Driven two-mode Jaynes–Cummings model with a Stark term and a Kerr term: which of two sectors lies lower

A doublet (σz = ±1, σ₊ = σ₋† = |↑⟩⟨↓|) couples to untruncated oscillators a and b. In units of a's quantum,
H = a†a + 1.25b†b + 2.5σz + 0.25σz a†a + 0.2a†²a² + 0.25(abσ₊ + a†b†σ₋) + (σ₊ + σ₋).
E₁ is the lowest energy among the states that H connects to |0,0,↓⟩ (no quanta in a, none in b), and E₂ the same for |0,1,↓⟩. Enclose E₂ − E₁.

Bounds are rounded outwards (lower ones down, upper ones up), and pivots are rounded down. Gaps come from the printed numbers.

First sector. abσ₊ annihilates |0,0,↓⟩, and σ₊ and a†b†σ₋ alternately generate |0,0,↓⟩, |0,0,↑⟩, |1,1,↓⟩, |1,1,↑⟩, |2,2,↓⟩, …. In this chain d(n) = ⟨n|H|n⟩ and β(n) = ⟨n−1|H|n⟩², counting sites from 0.
|j,j,↓⟩: d(2j) = j + 1.25j − 2.5 − 0.25j + 0.2j(j−1) = 0.2j² + 1.8j − 2.5, β(2j) = 0.0625j².
|j,j,↑⟩: d(2j+1) = j + 1.25j + 2.5 + 0.25j + 0.2j(j−1) = 0.2j² + 2.3j + 2.5, β(2j+1) = 1.
Thus d = −2.5, 2.5, −0.5, 5, 1.9, 7.9, 4.7, 11.2, … and β = 0, 1, 0.0625, 1, 0.25, 1, 0.5625, 1, ….

Second sector. abσ₊ annihilates |0,1,↓⟩, and σ₊ and a†b†σ₋ alternately generate |0,1,↓⟩, |0,1,↑⟩, |1,2,↓⟩, |1,2,↑⟩, |2,3,↓⟩, ….
|j,j+1,↓⟩: d(2j) = j + 1.25(j+1) − 2.5 − 0.25j + 0.2j(j−1) = 0.2j² + 1.8j − 1.25, β(2j) = 0.0625j(j+1).
|j,j+1,↑⟩: d(2j+1) = j + 1.25(j+1) + 2.5 + 0.25j + 0.2j(j−1) = 0.2j² + 2.3j + 3.75, β(2j+1) = 1.
Thus d = −1.25, 3.75, 0.75, 6.25, 3.15, 9.15, 5.95, 12.45, … and β = 0, 1, 0.125, 1, 0.375, 1, 0.75, 1, ….

In the first sector, ψ = (10, −2) has Σψ² = 104 and Σdψ² = −250 + 10 = −240, and the links subtract 2(20√1) ≥ 40, so ⟨H⟩ ≤ (−240 − 40)/104 ≤ −2.692. For any weight q > 0, a link can lower the energy by at most qψ(n)² + (β/q)ψ(n−1)², by a completed square. So H ≥ diag R, with R(n) = d(n) − q(n) − β(n+1)/q(n+1) and q(0) = 0. In the second sector, q(2j) = j+1 and q(2j+1) = 6.25 give, for n ≥ 1,
R(2j) = 0.2j² + 1.8j − 1.25 − (j+1) − 0.16 = 0.2j² + 0.8j − 2.41,
R(2j+1) = 0.2j² + 2.3j + 3.75 − 6.25 − 0.0625(j+1) = 0.2j² + 2.2375j − 2.5625.
Beyond site 3, R(n) ≥ R(4) = −0.01 ≥ x = −1.446, so there the pivots of H − x, eliminated inwards by p(n) = d(n) − x − β(n+1)/p(n+1), are at least q(n). From q(4) = 3, rounding down:
p(3): 7.696 − 0.375/3 → 7.571
p(2): 2.196 − 1/7.571 → 2.063
p(1): 5.196 − 0.125/2.063 → 5.135
p(0): 0.196 − 1/5.135 → 0.001
All are positive, so E₂ ≥ −1.446 > −2.692 ≥ E₁.

Conversely, for E₂, ψ = (20, −4, 1) has Σψ² = 417 and Σdψ² = −500 + 60 + 0.75 = −439.25, and the links subtract 2(80√1 + 4√0.125) ≥ 162.82, so ⟨H⟩ ≤ (−439.25 − 162.82)/417 ≤ −1.443. For E₁, q(2j) = 2j and q(2j+1) = 6.25 give
R(2j) = 0.2j² + 1.8j − 2.5 − 2j − 0.16 = 0.2j² − 0.2j − 2.66,
R(2j+1) = 0.2j² + 2.3j + 2.5 − 6.25 − 0.03125(j+1) = 0.2j² + 2.26875j − 3.78125.
Beyond site 3, R(n) ≥ R(4) = −2.26 ≥ x = −2.695, and from q(4) = 4:
p(3): 7.695 − 0.25/4 → 7.632
p(2): 2.195 − 1/7.632 → 2.063
p(1): 5.195 − 0.0625/2.063 → 5.164
p(0): 0.195 − 1/5.164 → 0.001
Hence 1.246 ≤ E₂ − E₁ ≤ −1.443 + 2.695 = 1.252.

With more digits, and the two gaps' sum relative to the splitting of about 1.25:
last site kept | E₁ | E₂ | both gaps/splitting | decided | time
1 | [−2.6938, −2.6925] | [−1.4449, −1.4425] | 0.0030 | yes | 8 ms
2 | [−2.693688, −2.693606] | [−1.44481, −1.44464] | 2.0e-4 | yes | 6 ms
3 | [−2.69367194, −2.69367136] | [−1.4447734, −1.4447710] | 2.4e-6 | yes | 6 ms
So 1.2488979 ≤ E₂ − E₁ ≤ 1.2489010 from the last row, against 1.25 without the coupling. The last row's upper states have ⟨a†a⟩ ≈ 5.39e-4, ⟨b†b⟩ ≈ 5.39e-4 and ⟨σz⟩ ≈ −0.928, against ⟨a†a⟩ ≈ 0.00109, ⟨b†b⟩ ≈ 1.00 and ⟨σz⟩ ≈ −0.927 (uncertified).

With the couplings scaled by λ:
λ | E₂ − E₁
0.25 | [1.249, 1.250]
0.5 | [1.249, 1.250]
0.75 | [1.249, 1.250]
1 | [1.248, 1.249]
1.25 | [1.247, 1.248]
1.5 | [1.245, 1.246]
2 | [1.237, 1.238]